Entropy of the two-species Widom–Rowlinson gas on a two-dimensional net with coordination 3 and 5

The infinite net has sites A, B, C and D in each cell (x,y). The bonds are A–B, A–C, A–C(0,−1), B–C, B–C(0,−1), B–D, B–D(0,−1), C–D(−1,0) and their translates, where a bare letter means cell 0. Each site is empty (0, with n = 0) or holds a particle a or b (n = 1). cᵢⱼ is 1 for two particles of different species and otherwise 0. The Boltzmann weight has a factor (1 − cᵢⱼ) for each bond. Z sums these weights on a box of N sites with free boundaries. Bound p = lim (ln Z)/N, the entropy per site.

Bounds are rounded outwards (lower ones down, upper ones up). Gaps and percentages come from the printed numbers.

Give the states 0, a, b independent probabilities (1/2, 1/2, 0) on every site, which breaks no exclusion. No state has an entropy above p, so p ≥ 0.6931.

Order the sites by y, then x, then letter, and write the weight as a product of one factor W per site, which depends on that site and on a few earlier ones, its shield. Summing over the last site turns its W into a number R(shield), and so on backwards, so each site multiplies Z by between min R and max R. Moving a positive factor from some sites in one W to their translates in another leaves p unchanged, and can make R more even. Each site is numbered 0, and its shield 1, 2, … is the first k of its list, but always includes those before the semicolon, with which it interacts.
A: C(0,−1); D(−1,0), D(0,−1), C(1,−1), D(1,−1), C(−1,0), C(2,−1)
B: A, D(0,−1), C(0,−1); D(−1,0), C(1,−1), D(1,−1), C(−1,0)
C: B, A, D(−1,0); C(−1,0), C(1,−1), D(1,−1), C(2,−1)
D: B; C, C(1,−1), D(1,−1), C(−1,0), D(−1,0), C(2,−1)
Shield states are listed up to permuting the species. States that break an exclusion within the shield cannot occur, and are left out.

With nothing moved, only the sites that interact with site 0 matter.
A: W = (1 − c₀₁), so R(0) = 3, R(a) = 2.
B: With the exclusion already obeyed on 1–3, W = (1 − c₀₁)(1 − c₀₂)(1 − c₀₃), so R(000) = 3, R(0ab) = R(ab0) = R(aba) = 1, and otherwise R = 2.
C: With the exclusion already obeyed on 1–2, W = (1 − c₀₁)(1 − c₀₂)(1 − c₀₃), so R(000) = 3, R(0ab) = R(a0b) = R(aab) = 1, and otherwise R = 2.
D: W = (1 − c₀₁), so R(0) = 3, R(a) = 2.
Hence 2 × 1 × 1 × 2 ≤ e^(4p) ≤ 3 × 3 × 3 × 3, and 0.346 ≤ p ≤ 1.099.

At k = 1, move factors from 1 of A to 0 of C; 1 of B to 0 of A; 3 of B to 0 of C; 2 of C to 0 of A; 1 of C to 0 of B; 1 of D to 0 of B; 1,3 of B to 0,1 of A and 1,2 of C to 0,1 of B.
A: W = (1 − c₀₁) · (8/7)^n₁ · (2/3)^(n₀ − n₀n₁) · (3/4)^n₀, and R = 1 + 2×1/2 = 2 always.
B: With the exclusion already obeyed on 1–3, W = (1 − c₀₁)(1 − c₀₂)(1 − c₀₃) · (3/2)^(−n₀ + n₁ − n₁n₃ + n₃) · (3/4)^(n₀ − n₀n₁), so R(000) = 1 + 2×1/2 = 2, R(00a) = R(0aa) = 3/2 + 3/4 = 9/4, R(a00) = R(a0a) = R(aa0) = R(aaa) = 3/2 + 1 = 5/2, and otherwise R = 3/2.
C: With the exclusion already obeyed on 1–2, W = (1 − c₀₁)(1 − c₀₂)(1 − c₀₃) · (7/8)^n₀ · (2/3)^n₀ · (4/3)^(n₁ − n₁n₂ + n₂), so R(000) = 1 + 2×7/12 = 13/6, R(00a) = 1 + 7/12 = 19/12, R(0ab) = R(a0b) = R(aab) = 4/3, and otherwise R = 19/9.
D: W = (1 − c₀₁) · (3/2)^n₁, and R = 3 always.
Hence 2 × 3/2 × 4/3 × 3 ≤ e^(4p) ≤ 2 × 5/2 × 13/6 × 3, and 0.621 ≤ p ≤ 0.871.

Next, arbitrary moved factors are optimized for each side separately, the lower one by a local search. The upper bound is then the Markov entropy decomposition, which replaces the entropy per site by that of a site given its shield. Gaps are relative to Δ ≈ 0.782, the midpoint of the best bounds.
k | shield states | p ≥ | p ≤ | gap/Δ | time
1 | 26 | 0.724 | 0.845 | 15% | 0.3 s
2 | 31 | 0.741 | 0.828 | 11% | 0.3 s
3 | 47 | 0.764 | 0.804 | 5.1% | 0.3 s
4 | 128 | 0.775 | 0.788 | 1.7% | 0.4 s
5 | 359 | 0.7782 | 0.7857 | 0.96% | 0.8 s
6 | 1,019 | 0.7805 | 0.7836 | 0.40% | 8 s
7 | 2,522 | 0.7812 | 0.7829 | 0.22% | 16 s

The Bethe approximation, 0.7675, lies 1.8% of Δ below the best lower bound. At k = 5, the upper bound is 1.099 with nothing moved, 0.8814 with one-site factors, 0.8054 with pairs, 0.7867 with triples and 0.7857 with four-site factors, as with all factors.

The local distribution that attains the k = 7 upper bound has, uncertified, ⟨nᵢ⟩ = 0.443, against 0.500 in the product state. With an added weight w^(nᵢ) for each site, w = 10/11 gives p ≤ 0.7415 and w = 11/10 gives p ≤ 0.8260. As p is convex in ln w, with slope ⟨nᵢ⟩, chords to p ≥ 0.7812 prove 0.416 ≤ ⟨nᵢ⟩ ≤ 0.471, averaged over sites.